A lower bound worked in full for 1-hydroxybutadiene (C₄H₆O), (4e, 4o)

The model geometry is planar Cs, with these bond lengths in Å: C1–C2 1.33; C2–C3 1.44; C3–C4 1.33; C4–O 1.35; C1–H1 1.08; C1–H2 1.08; C2–H3 1.08; C3–H4 1.08; C4–H5 1.08; O–H6 0.97. Angles: C4–C3–C2 123°, C1–C2–C3 124°, O–C4–C3 126°, H4–C3–C2 117°, H3–C2–C3 116°, H5–C4–C3 123°, H1–C1–C2 122°, H2–C1–C2 122°, H6–O–C4 110°. Dihedrals: C4–C3–C2–C1 180°, O–C4–C3–C2 180°, H1–C1–C2–C3 0°, H6–O–C4–C3 0°. H is the Coulomb Hamiltonian of 4 electrons in the 4 natural orbitals of a ¹A′ CASSCF/cc-pVDZ solution, with 17 inner orbitals (15 a′, 2 a″) kept full.

Orbitals (Cs labels; main atomic weights):
1 (a′): σ(C1–C2); C1/C2 2p 74%, C2 2s 12%
2 (a″): π(C1–C2); C1 2p 52%, C2 2p 45%
3 (a″): π*(C1–C2); C2 2p 48%, C1 2p 47%
4 (a′): σ*(C1–C2); C1/C2 2s 48%, C1 2p 25%

With E_pq = Σ_σ a†_pσ a_qσ, and leaving out the constant energy of the nuclei and inner orbitals, H = Σ h_pq E_pq + ½ Σ (pq|rs)(E_pq E_rs − δ_qr E_ps). The integrals below, rounded to whole millihartrees (mEh), define this finite model, whose lower bounds say nothing about the continuum. Those not related to them by permutation symmetry are zero.
h₁₁ = −2452, h₂₂ = −1774, h₃₃ = −1513, h₄₄ = −1255, h₁₄ = −7, h₂₃ = −24
(11|11) = 736, (22|22) = 448, (33|33) = 502, (44|44) = 705, (11|22) = 508, (11|33) = 516, (11|44) = 694, (22|33) = 462, (22|44) = 510, (33|44) = 542
(12|12) = 55, (13|13) = 19, (14|14) = 152, (23|23) = 137, (24|24) = 33, (34|34) = 52
(11|14) = −1, (11|23) = 5, (12|13) = −1, (12|24) = 1, (12|34) = 48, (13|24) = 25, (13|34) = −1, (14|22) = 5, (14|23) = 113, (14|33) = −1, (14|44) = 1, (22|23) = 12, (23|33) = 6, (23|44) = 7, (24|34) = 1

Enclose its lowest singlet energy E by a trial state and a certificate short enough to check.

Energy bounds are rounded outwards (lower ones down, upper ones up), and floors on eigenvalues and the certificate's constant are rounded down. Gaps come from the printed energies.

The determinant Φ with occupations |2200⟩ has E₀ = 2h₁₁ + 2h₂₂ + (11|11) + (22|22) + 4(11|22) − 2(12|12) = −5346. These orthogonal functions have its spin:
E₃₂²Φ/2, with coupling to Φ (23|23) = 137, lies −2h₂₂ + 2h₃₃ − (22|22) + (33|33) − 4(11|22) + 4(11|33) + 2(12|12) − 2(13|13) = 680 above it
E₃₂E₄₁Φ, with squared norm 4 and coupling to Φ −2(13|24) + 4(14|23) = 402
E₄₁²Φ/2, with coupling to Φ (14|14) = 152
E₃₁²E₄₂²Φ/4, with coupling to Φ 0
On Φ and these, H − E₀ has the lower triangle [0; 137, 680; 402, 356, 7174; 152, 0, 356, 2415; 0, 152, 402, 137, 3081]. The coefficients 1, −0.17, −0.04, −0.06, 0.02 give E ≤ −5346 − 51.3784/1.0393 ≤ −5395.43. Full CI, which is numerically exact, gives E ≤ −5398.582, so the correlation energy E₀ − E is 52.582 mEh.

On 4 electrons, H is a sum over pairs of K = (h + h′)/3 + v, where h and h′ act on the pair's two electrons and v is their repulsion. A singlet has on average 3 singlet and 3 triplet pairs. Each costs at least K's lowest eigenvalue for its spin (the D condition). The normalized pair 11 has 2×(−2452)/3 + 736 = −898.7, and 12 has (−2452 − 1774)/3 + 508 ± 55. Here are K's blocks, as rounded lower triangles, each with a floor on its eigenvalues that was proved by exact elimination.
Singlet 11, 14, 22, 23, 33, 44: [−898.7; −4.7, −389.7; 55.0, 1.4, −734.7; −1.4, 73.0, 5.7, −496.7; 19.0, −1.4, 137.0, −2.8, −506.7; 152.0, −1.9, 33.0, 1.4, 52.0, −131.7] ≥ −940.6
Singlet 12, 13, 24, 34: [−845.7; −4.0, −786.7; 3.7, 161.0, −466.7; 138.0, −4.3, 0, −328.7] ≥ −880.9
Triplet 12, 13, 24, 34: [−955.7; −2.0, −824.7; −1.7, −65.0, −532.7; −88.0, 2.3, −2.0, −432.7] ≥ −970.2
Triplet 14, 23: [−693.7; 23.0, −770.7] ≥ −777.1
So E ≥ −3×940.6 − 3×970.2 = −5732.4, a gap of 635% of the correlation energy.

Holes give the Q condition. The full shell has the Fock elements F₁₁ = −2452 + 736 + 2×508 − 55 + 2×516 − 19 + 2×694 − 152 = 1494, F₂₂ = −1774 + 448 + 2×508 − 55 + 2×462 − 137 + 2×510 − 33 = 1409, F₃₃ = −1513 + 502 + 2×516 − 19 + 2×462 − 137 + 2×542 − 52 = 1821, F₄₄ = −1255 + 705 + 2×694 − 152 + 2×510 − 33 + 2×542 − 52 = 2705, F₁₄ = 1 and F₂₃ = 18, and the energy tr(h + F) = 435. Its 4 holes have −F for h and the same repulsion, and form 3 singlet and 3 triplet pairs.
Singlet 11, 14, 22, 23, 33, 44: [−260.0; −1.9, −553.7; 55.0, 1.4, −491.3; −1.4, 73.0, 8.5, −477.7; 19.0, −1.4, 137.0, 0, −712.0; 152.0, 0.9, 33.0, 1.4, 52.0, −1098.3] ≥ −1130.7
Singlet 12, 13, 24, 34: [−404.7; −2.0, −570.0; 5.7, 161.0, −828.3; 138.0, −2.3, 2.0, −914.7] ≥ −949.7
Triplet 12, 13, 24, 34: [−514.7; 0, −608.0; −3.7, −65.0, −894.3; −88.0, 0.3, 0, −1018.7] ≥ −1033.7
Triplet 14, 23: [−857.7; 23.0, −751.7] ≥ −862.5
So E ≥ 435 − 3×1130.7 − 3×1033.7 = −6058.2, a gap of 1254%.

Subtracting squares first does better. Let γ_pq = ⟨E_pq⟩ and Γ_pq,rs = Σ_στ ⟨a†_pσ a†_qτ a_sτ a_rσ⟩ = Γ_qp,sr = Γ_rs,pq in a real state, so that ⟨H⟩ = Σ h_pq γ_pq + ½ Σ (pr|qs) Γ_pq,rs. ‖B‖² is ⟨B†B⟩ summed over any spin components, P†_pq = a†_p↑a†_q↓ + a†_q↑a†_p↓ (one term if p = q), T†_pq creates a normalized triplet pair, and σ_pq = a†_p σ a_q with Pauli's matrices.
s₁ = ‖T†₁₄‖² = 3 − 1.5γ₁₁ − 1.5γ₄₄ + 0.5Γ₁₄,₁₄ − 0.5Γ₁₄,₄₁
s₂ = ‖E₁₄ + 0.35E₂₃ + 0.15E₃₂ + 0.1E₄₁‖² = 0.01γ₁₁ + 0.0225γ₂₂ + 0.1225γ₃₃ + γ₄₄ + 1.01Γ₁₄,₄₁ + 0.145Γ₂₃,₃₂ + 0.2Γ₁₁,₄₄ + 0.37Γ₁₂,₄₃ + 0.73Γ₁₃,₄₂ + 0.105Γ₂₂,₃₃
s₃ = ‖P†₁₁ + 0.51P†₂₂ + 0.08P†₃₃ + 0.02P†₂₃‖² = 1.2673 − γ₁₁ − 0.2605γ₂₂ − 0.0068γ₃₃ − 0.0236γ₂₃ + 0.5Γ₁₁,₁₁ + 0.13005Γ₂₂,₂₂ + 0.0004Γ₂₃,₂₃ + 0.0004Γ₂₃,₃₂ + 0.0032Γ₃₃,₃₃ + 0.51Γ₁₁,₂₂ + 0.04Γ₁₁,₂₃ + 0.08Γ₁₁,₃₃ + 0.0204Γ₂₂,₂₃ + 0.0408Γ₂₂,₃₃ + 0.0032Γ₂₃,₃₃
s₄ = ‖E₁₂ + 0.62E₄₃ − 0.39E₃₄ − 0.16E₂₁‖² = 0.0256γ₁₁ + γ₂₂ + 0.3844γ₃₃ + 0.1521γ₄₄ + 1.0256Γ₁₂,₂₁ + 0.5365Γ₃₄,₄₃ − 0.32Γ₁₁,₂₂ + 1.3648Γ₁₃,₂₄ − 0.9784Γ₁₄,₂₃ − 0.4836Γ₃₃,₄₄
s₅ = ‖σ₁₄ + 0.23σ₂₃ − 0.08σ₃₂ − 0.08σ₄₁‖² = 0.0192γ₁₁ + 0.0192γ₂₂ + 0.1587γ₃₃ + 3γ₄₄ − 2.0128Γ₁₄,₁₄ − 1.0064Γ₁₄,₄₁ − 0.1186Γ₂₃,₂₃ − 0.0593Γ₂₃,₃₂ + 0.48Γ₁₁,₄₄ + 0.3936Γ₁₂,₃₄ + 0.1968Γ₁₂,₄₃ − 0.9456Γ₁₃,₂₄ − 0.4728Γ₁₃,₄₂ + 0.1104Γ₂₂,₃₃
s₆ = ‖E₂₃ − 0.38E₁₄ + 0.14E₃₂ + 0.06E₄₁‖² = 0.0036γ₁₁ + 0.0196γ₂₂ + γ₃₃ + 0.1444γ₄₄ + 0.148Γ₁₄,₄₁ + 1.0196Γ₂₃,₃₂ − 0.0456Γ₁₁,₄₄ + 0.0136Γ₁₂,₄₃ − 0.7432Γ₁₃,₄₂ + 0.28Γ₂₂,₃₃
s₇ = ‖E₂₄ + 0.93E₁₃ + 0.04E₄₂ − 0.01E₁₂‖² = 0.0017γ₂₂ + 0.8649γ₃₃ + γ₄₄ − 0.0186γ₂₃ + 0.0001Γ₁₂,₂₁ + 0.8649Γ₁₃,₃₁ + 1.0016Γ₂₄,₄₂ − 0.0008Γ₁₂,₂₄ − 0.0186Γ₁₂,₃₁ + 0.0744Γ₁₂,₃₄ − 0.02Γ₁₄,₂₂ + 1.86Γ₁₄,₃₂ + 0.08Γ₂₂,₄₄
s₈ = ‖P†₂₂ − 0.53P†₁₁ + 0.17P†₃₃ + 0.16P†₂₃‖² = 1.361 − 0.2809γ₁₁ − 1.0256γ₂₂ − 0.0545γ₃₃ − 0.3744γ₂₃ + 0.14045Γ₁₁,₁₁ + 0.5Γ₂₂,₂₂ + 0.0256Γ₂₃,₂₃ + 0.0256Γ₂₃,₃₂ + 0.01445Γ₃₃,₃₃ − 0.53Γ₁₁,₂₂ − 0.1696Γ₁₁,₂₃ − 0.0901Γ₁₁,₃₃ + 0.32Γ₂₂,₂₃ + 0.17Γ₂₂,₃₃ + 0.0544Γ₂₃,₃₃
s₉ = ‖E₁₃ − 0.94E₂₄ − 0.37E₁₂ − 0.01E₄₂‖² = 0.137γ₂₂ + γ₃₃ + 0.8836γ₄₄ − 0.74γ₂₃ + 0.1369Γ₁₂,₂₁ + Γ₁₃,₃₁ + 0.8837Γ₂₄,₄₂ + 0.0074Γ₁₂,₂₄ − 0.74Γ₁₂,₃₁ − 0.02Γ₁₂,₃₄ + 0.6956Γ₁₄,₂₂ − 1.88Γ₁₄,₃₂ + 0.0188Γ₂₂,₄₄
s₁₀ = ‖E₃₄ + 0.6E₂₁ + 0.4E₁₂ + 0.14E₄₃‖² = 0.36γ₁₁ + 0.16γ₂₂ + 0.0196γ₃₃ + γ₄₄ + 0.52Γ₁₂,₂₁ + 1.0196Γ₃₄,₄₃ + 0.48Γ₁₁,₂₂ + 1.312Γ₁₃,₂₄ + 0.968Γ₁₄,₂₃ + 0.28Γ₃₃,₄₄

In ⟨H⟩ − 131.3s₁ − 516.8s₂ − 184s₃ − 97s₄ − 80s₅ − 124.1s₆ − 83s₇ − 22s₈ − 2s₉ − 5s₁₀, these coefficients change:
constant: −3×131.3 − 1.2673×184 − 1.361×22 ≥ −657.03
γ₁₁: −2452 + 1.5×131.3 − 0.01×516.8 + 184 − 0.0256×97 − 0.0192×80 − 0.0036×124.1 + 0.2809×22 − 0.36×5 ≈ −2076.3
γ₂₂: −1774 − 0.0225×516.8 + 0.2605×184 − 97 − 0.0192×80 − 0.0196×124.1 − 0.0017×83 + 1.0256×22 − 0.137×2 − 0.16×5 ≈ −1817.32
γ₃₃: −1513 − 0.1225×516.8 + 0.0068×184 − 0.3844×97 − 0.1587×80 − 124.1 − 0.8649×83 + 0.0545×22 − 2 − 0.0196×5 ≈ −1821.83
γ₄₄: −1255 + 1.5×131.3 − 516.8 − 0.1521×97 − 3×80 − 0.1444×124.1 − 83 − 0.8836×2 − 5 ≈ −1937.29
γ₂₃: −48 + 0.0236×184 + 0.0186×83 + 0.3744×22 + 0.74×2 ≈ −32.4
Γ₁₁,₁₁: 368 − 0.5×184 − 0.14045×22 ≈ 272.91
Γ₁₂,₂₁: 55 − 1.0256×97 − 0.0001×83 − 0.1369×2 − 0.52×5 ≈ −47.37
Γ₁₃,₃₁: 19 − 0.8649×83 − 2 ≈ −54.79
Γ₁₄,₁₄: 694 − 0.5×131.3 + 2.0128×80 ≈ 789.37
Γ₁₄,₄₁: 152 + 0.5×131.3 − 1.01×516.8 + 1.0064×80 − 0.148×124.1 ≈ −242.17
Γ₂₂,₂₂: 224 − 0.13005×184 − 0.5×22 ≈ 189.07
Γ₂₃,₂₃: 462 − 0.0004×184 + 0.1186×80 − 0.0256×22 ≈ 470.85
Γ₂₃,₃₂: 137 − 0.145×516.8 − 0.0004×184 + 0.0593×80 − 1.0196×124.1 − 0.0256×22 ≈ −60.36
Γ₂₄,₄₂: 33 − 1.0016×83 − 0.8837×2 ≈ −51.9
Γ₃₃,₃₃: 251 − 0.0032×184 − 0.01445×22 ≈ 250.09
Γ₃₄,₄₃: 52 − 0.5365×97 − 1.0196×5 ≈ −5.14
Γ₁₁,₂₂: 55 − 0.51×184 + 0.32×97 + 0.53×22 − 0.48×5 = 1.46
Γ₁₁,₂₃: −2 − 0.04×184 + 0.1696×22 ≈ −5.63
Γ₁₁,₃₃: 19 − 0.08×184 + 0.0901×22 ≈ 6.26
Γ₁₁,₄₄: 152 − 0.2×516.8 − 0.48×80 + 0.0456×124.1 ≈ 15.9
Γ₁₂,₂₄: 2 + 0.0008×83 − 0.0074×2 ≈ 2.05
Γ₁₂,₃₁: −2 + 0.0186×83 + 0.74×2 ≈ 1.02
Γ₁₂,₃₄: 50 − 0.3936×80 − 0.0744×83 + 0.02×2 ≈ 12.38
Γ₁₂,₄₃: 226 − 0.37×516.8 − 0.1968×80 − 0.0136×124.1 ≈ 17.35
Γ₁₃,₂₄: 96 − 1.3648×97 + 0.9456×80 − 1.312×5 ≈ 32.7
Γ₁₃,₄₂: 226 − 0.73×516.8 + 0.4728×80 + 0.7432×124.1 ≈ −21.21
Γ₁₄,₂₂: 2 + 0.02×83 − 0.6956×2 ≈ 2.27
Γ₁₄,₂₃: 96 + 0.9784×97 − 0.968×5 ≈ 186.06
Γ₁₄,₃₂: 50 − 1.86×83 + 1.88×2 = −100.62
Γ₂₂,₂₃: 24 − 0.0204×184 − 0.32×22 ≈ 13.21
Γ₂₂,₃₃: 137 − 0.105×516.8 − 0.0408×184 − 0.1104×80 − 0.28×124.1 − 0.17×22 ≈ 27.91
Γ₂₂,₄₄: 33 − 0.08×83 − 0.0188×2 ≈ 26.32
Γ₂₃,₃₃: 12 − 0.0032×184 − 0.0544×22 ≈ 10.21
Γ₃₃,₄₄: 52 + 0.4836×97 − 0.28×5 ≈ 97.51
Sharing each, unrounded, among its equal moments gives new integrals, and a new K.
Singlet 11, 14, 22, 23, 33, 44: [−838.38; −4.71, −790.66; 1.46, 1.60, −833.40; −3.98, 42.72, 1.70, −802.56; 6.26, −1.41, 27.91, −0.41, −714.36; 15.90, −1.89, 26.32, 1.41, 97.51, −586.53] ≥ −839.86
Singlet 12, 13, 24, 34: [−837.24; 0.11, −838.16; 3.69, 5.75, −793.44; 14.86, −4.33, 2.60, −716.18] ≥ −839.41
Triplet 12, 13, 24, 34: [−742.51; −0.91, −728.59; −1.64, 26.96, −689.64; −2.49, 2.33, 0.60, −705.90] ≥ −742.74
Triplet 14, 23: [−306.32; 143.34, −681.83] ≥ −730.30
So E ≥ −657.03 − 3×839.86 − 3×742.74 = −5404.83, a gap of 12%, and with the short trial state −5404.83 ≤ E ≤ −5395.43.

What each square buys, with the weights optimized afresh each time:
square | E ≥ with those up to it | E ≥ with all but it
s₁ | −5623 | −5512.5
s₂ | −5550.6 | −5513.2
s₃ | −5472.6 | −5479.6
s₄ | −5423.8 | −5410.2
s₅ | −5414.1 | −5419.2
s₆ | −5411.4 | −5411.0
s₇ | −5408.7 | −5409.1
s₈ | −5405.0 | −5408.7
s₉ | −5404.2 | −5404.9
s₁₀ | −5404.2 | −5404.2

A semidefinite program over all squares of aa, a†a† and a†a (DQG) certifies −5399.735 (a gap of 2.2%, in 0.06 s). Adding T1 and T2′, the sums of two squares of cubic operators whose three-electron terms cancel, gives −5398.587 (a gap of 0.0095%, in 0.2 s).